Three-photon Rabi model with a Kerr term: bounds on ⟨a†a⟩

A doublet (σz = ±1, σ₊ = σ₋† = |↑⟩⟨↓|) couples to an untruncated oscillator a. In units of a's quantum,
H = a†a + 0.1σz + 0.5a†²a² + 0.3(a³ + a†³)(σ₊ + σ₋).
Enclose ⟨a†a⟩ in the lowest of the states that H connects to |0,↑⟩ (no quanta).

Bounds are rounded outwards (lower ones down, upper ones up), and pivots are rounded down. Widths come from the printed numbers.

a³σ₋ annihilates |0,↑⟩, and a†³σ₋ and a†³σ₊ alternately generate |0,↑⟩, |3,↓⟩, |6,↑⟩, |9,↓⟩, |12,↑⟩, …. In this chain d(n) = ⟨n|H|n⟩ and β(n) = ⟨n−1|H|n⟩², counting sites from 0.
|6j,↑⟩: d(2j) = 6j + 0.1 + 0.5(6j)(6j−1) = 18j² + 3j + 0.1, β(2j) = 0.09(6j)(6j−1)(6j−2).
|6j+3,↓⟩: d(2j+1) = (6j+3) − 0.1 + 0.5(6j+3)(6j+2) = 18j² + 21j + 5.9, β(2j+1) = 0.09(6j+3)(6j+2)(6j+1).
Thus d = 0.1, 5.9, 21.1, 44.9, 78.1, 119.9, 171.1, 230.9, … and β = 0, 0.54, 10.8, 45.36, 118.8, 245.7, 440.64, 718.2, ….

The lowest state is a trial state for H + εa†a, whose lowest level therefore obeys E(ε) ≤ E(0) + ε⟨a†a⟩. So E(0) is needed from above, and E(±ε) from below. The state ψ = (500, −69, 11, −2) has Σψ² = 254886 and Σdψ² = 25000 + 28089.9 + 2553.1 + 179.6 = 55822.6, and the links subtract 2(34500√0.54 + 759√10.8 + 22√45.36) ≥ 55989, so ⟨H⟩ ≤ (55822.6 − 55989)/254886 ≤ −0.0006. Its own value of a†a, (14283 + 726 + 36)/254886 ≈ 0.0590, is no bound.

For ε = 0.05, d(2j) = 18j² + 3.3j + 0.1 and d(2j+1) = 18j² + 21.3j + 6.05. For any weight q > 0, a link can lower the energy by at most qψ(n)² + (β/q)ψ(n−1)², by a completed square. So H ≥ diag R, with R(n) = d(n) − q(n) − β(n+1)/q(n+1) and q(0) = 0. The weights q(2j) = 0.5(6j)(6j−1) and q(2j+1) = 0.5(6j+3)(6j+2) give
R(2j) = 18j² + 3.3j + 0.1 − 0.5(6j)(6j−1) − 0.18(6j+1) = 5.22j − 0.08,
R(2j+1) = 18j² + 21.3j + 6.05 − 0.5(6j+3)(6j+2) − 0.18(6j+4) = 5.22j + 2.33.
Beyond site 3, R(n) ≥ R(4) = 10.36 ≥ x = 0.002, so there the pivots of H − x, eliminated inwards by p(n) = d(n) − x − β(n+1)/p(n+1), are at least q(n). From q(4) = 66, rounding down:
p(3): 45.348 − 118.8/66 → 43.548
p(2): 21.398 − 45.36/43.548 → 20.3563
p(1): 6.048 − 10.8/20.3563 → 5.5174
p(0): 0.098 − 0.54/5.5174 → 0.0001
All are positive, so E(0.05) ≥ 0.002.

For ε = −0.05, d(2j) = 18j² + 2.7j + 0.1 and d(2j+1) = 18j² + 20.7j + 5.75. The same q gives R(2j) = 4.62j − 0.08 and R(2j+1) = 4.62j + 2.03. Beyond site 3, R(n) ≥ R(4) = 9.16 ≥ x = −0.0039, and from q(4) = 66:
p(3): 44.4539 − 118.8/66 → 42.6539
p(2): 20.8039 − 45.36/42.6539 → 19.7404
p(1): 5.7539 − 10.8/19.7404 → 5.2067
p(0): 0.1039 − 0.54/5.2067 → 0.0001
So E(−0.05) ≥ −0.0039.

Hence ⟨a†a⟩ ≥ (0.002 + 0.0006)/0.05 = 0.052 and ⟨a†a⟩ ≤ (−0.0006 + 0.0039)/0.05 = 0.066. With more digits in the energies, and ⟨a†a⟩ ≈ 0.0584 as the scale:
last site kept | ε | lower | upper | width/⟨a†a⟩
1 | ±0.1 | −0.07 | 0.19 | 4.5
1 | ±0.01 | −1.20 | 1.32 | 43
1 | ±0.001 | −12.5 | 12.6 | 430
3 | ±0.1 | 0.0549 | 0.0622 | 0.13
3 | ±0.01 | 0.0559 | 0.0608 | 0.084
3 | ±0.001 | 0.037 | 0.080 | 0.74
6 | ±0.1 | 0.0551 | 0.0620 | 0.12
6 | ±0.01 | 0.05801 | 0.05870 | 0.012
6 | ±0.001 | 0.058320 | 0.058390 | 0.0012

The curvature −E″(0) ≈ 0.068 adds about 0.068|ε| to the width at small ε, while errors in the energies are divided by |ε|. From the row with last site 6 and ε = ±0.001, 0.058320 ≤ ⟨a†a⟩ ≤ 0.058390.